Error bounds on the dipole moment μ_z of methyl acrylate

Methyl acrylate, C₄H₆O₂, has the SMILES C=CC(=O)OC, whose order numbers its heavy atoms. Its heavy atoms are held planar, with these (x, y, z) in Å and their images under x → −x: C1 (0, 0.03, −2.51), C2 (0, −0.58, −1.32), C3 (0, 0.21, −0.06), O4 (0, 1.42, 0.02), O5 (0, −0.62, 1.01), C6 (0, 0.04, 2.29), H on C1 (0, 1.12, −2.57), H on C1 (0, −0.52, −3.44), H on C6 (0.89, 0.66, 2.40), H on C6 (0, −0.76, 3.03). The other hydrogens lie on the outer bisectors, with C–H = 1.09 Å. π means odd in x. Ĥ is the Coulomb Hamiltonian of 8 π electrons (38 more are frozen) in 7 orbitals: π₁² π₂² π₃² π₄² of Hartree–Fock (RHF) in cc-pVDZ, and the 3 virtual π combinations closest to the STO-3G space. Its rounded integrals define a finite-basis problem, not the continuum one. Energies are in mEh, with totals counted from E(RHF) = −304.702 Eh. The Fock levels are π₁ −665 (39% on O5), π₂ −551 (26% on O4), π₃ −458 (49% on O5), π₄ −390 (47% on C2), π₅ 191 (37% on C1), π₆ 364 and π₇ 633 (52% on H). Percentages are uncertified weights of orbitals on atoms (all H together) and, below, of vectors in excitations i → a of the RHF determinant (only the largest are listed).

ψ is the lowest of 490 ¹A′ states (in Cs), and A is the dipole moment μ_z, Σqz over all charges q, about the centre of nuclear charge (in D). Operators are projected on these states. Enclose ⟨A⟩ in ψ from the means E, a and standard deviations σ, Δ of Ĥ, A in trial states φ: configuration interaction truncated by excitation rank. A sharp floor under the second level may be used. Bounds are rounded outwards. Widths are taken from the printed bounds; other table entries, intermediate steps and diagnostics use unrounded values.

As an exception, ratios quoted in the text come from the printed numbers. Bounds on sin θ and the margin after ± are rounded up, and the worst-case cos θ down.

The one-electron matrix of A has the rounded eigenvalues −11.69, −11.08, −4.89, −0.18, 0.18, 6.36, 11.93, and the frozen electrons add 14.83. Filling the unrounded ones from either end with 4 pairs gives A₋ = −40.9 ≤ A ≤ A₊ = 51.4. Shell by shell, RHF gives 14.829 (frozen electrons) − 2×6.150 (π₁) − 2×5.002 (π₂) − 2×4.238 (π₃) + 2×7.916 (π₄) ≈ −0.12. The determinant's Δ² = 2×3.10² (π₄ → π₅) + 2×1.13² (π₃ → π₅) + 2×0.847² (π₄ → π₆) + 2×0.670² (π₃ → π₇) + 2×0.502² (π₃ → π₆) + 2×0.427² (π₁ → π₅) + … ≈ 5.03², and its σ² = 235² is 11% π₄² → π₅², 9.4% π₄² → π₆² and 8.9% π₄² → π₅ π₆. The second ¹A′ level (44% π₃ → π₅), rounded down, is β = 331. A verified Cholesky factorization of Ĥ − β plus a rank-one term proves that only ψ lies below it (this step needs the whole matrix, and is not timed below).

Write ψ = φ cos θ + χ sin θ, with χ ⊥ φ. Any admixture of levels above β adds to the spread of φ's energy, so (Temple, Eckart) tan θ ≤ σ/(β − E), which for CISD is 62.58/(331 + 53.7): at worst, sin θ = 0.1606 and cos θ = 0.9870. If B ⪰ 0 has mean b in φ, Cauchy–Schwarz gives ⟨B⟩ ≥ ⟨ψ|B|φ⟩²/b ≥ (b cos θ − Δ sin θ)²/b for a positive bracket (Weinhold). Here a = 0.19 and Δ = 4.331. For B = A + 40.9 the bracket is 41.09×0.9870 − 4.331×0.1606 = 39.86, so ⟨A⟩ ≥ −40.9 + 39.86²/41.09 ≈ −2.3. For B = 51.4 − A the bracket is 51.21×0.9870 − 4.331×0.1606 = 49.85, so ⟨A⟩ ≤ 51.4 − 49.85²/51.21 ≈ 2.9. Without Δ, the bound a ± (A₊ − A₋) sin θ = 0.19 ± 14.9 is 5.7 times as wide.

The same steps for each trial state, with the milliseconds taken to find it, give:
φ | dimension | ms | E | σ | a | Δ | sin θ ≤ | lower | upper
RHF | 1 | <0.1 | 0.0 | 235 | −0.12 | 5.03 | 0.579 | −18.4 | 21.7
CISD | 91 | 1 | −53.7 | 62.6 | 0.19 | 4.33 | 0.161 | −2.3 | 2.9
CISDT | 255 | 6 | −54.0 | 60.1 | 0.21 | 4.33 | 0.155 | −2.1 | 2.8
CISDTQ | 420 | 14 | −55.8 | 7.05 | 0.22 | 4.29 | 0.0183 | 0.05 | 0.40
CISDTQ5 | 480 | 24 | −55.8 | 6.10 | 0.22 | 4.29 | 0.0158 | 0.07 | 0.37

The RHF value, −0.119, is first excluded by CISDTQ, and CISDTQ5 proves that correlation in this space raises ⟨A⟩ by 0.18 to 0.49 D. ⟨A⟩ is positive, as CISDTQ is the first to prove; RHF has it wrong. The width at CISDTQ5 is 88% of 0.340, the distance from RHF's −0.119 to the uncertified true 0.221.

Diagonalization (uncertified) gives E₀ = −55.77 and ⟨A⟩ = 0.221, and locates the slack. For some of the trial states, the table compares the bound on sin θ that an exact E₀ would allow with the true value, and then shows what the error χ is made of and how much it changes ⟨A⟩:
φ | E − E₀ | Eckart's √((E − E₀)/(β − E₀)) | true sin θ | χ | cosine of χ and (A − a)φ | linear term, sin 2θ ⟨χ, Aφ⟩ | ⟨A⟩ − a
CISD | 2.0 | 0.073 | 0.035 | 73% quadruples | 0.11 | 0.032 | 0.032
CISDT | 1.8 | 0.068 | 0.032 | 91% quadruples | 0.028 | 0.0076 | 0.0089
CISDTQ | 0.015 | 0.0063 | 0.0022 | 66% 6-fold excitations | 0.010 | 0.00019 | 0.00019
CISDTQ5 | 0.011 | 0.0053 | 0.0018 | 98% 6-fold excitations | 0.0031 | 4.7×10⁻⁵ | 5.3×10⁻⁵

At CISDT, the bound on sin θ is 4.8 times the truth: it allows for an error only 387 above E₀, while the root-mean-square excitation is 1910. For CISDT, (A − a)φ is 95% singles and χ mainly quadruples, and taking the two as parallel overstates the linear term 36-fold.

With CISDTQ5's sin θ ≤ 0.0158, other observables are bounded too:
observable | range | RHF | a | Δ | lower | upper
occupation of π₅, the number of electrons in that orbital | [0, 2] | 0 | 0.072 | 0.333 | 0.061 | 0.083
spatial extent, Σr² over the 8 active electrons, about the centre of nuclear charge (in a₀²) | [58, 171] | 112.69 | 112.93 | 10.0 | 112.59 | 113.26

Varying C1–C2 (moving its two sides rigidly), with new orbitals, CISDTQ5 gives:
C1–C2 | β − E | σ | sin θ ≤ | range | a | Δ | lower | upper
1.20 Å | 412 | 5.31 | 0.0129 | [−40.4, 50.8] | 0.30 | 4.13 | 0.18 | 0.42
1.34 Å | 387 | 6.10 | 0.0158 | [−40.9, 51.4] | 0.22 | 4.29 | 0.07 | 0.37
1.50 Å | 346 | 7.12 | 0.0206 | [−41.5, 52.2] | 0.16 | 4.42 | −0.04 | 0.37
1.60 Å | 321 | 7.78 | 0.0242 | [−41.9, 52.8] | 0.16 | 4.48 | −0.09 | 0.41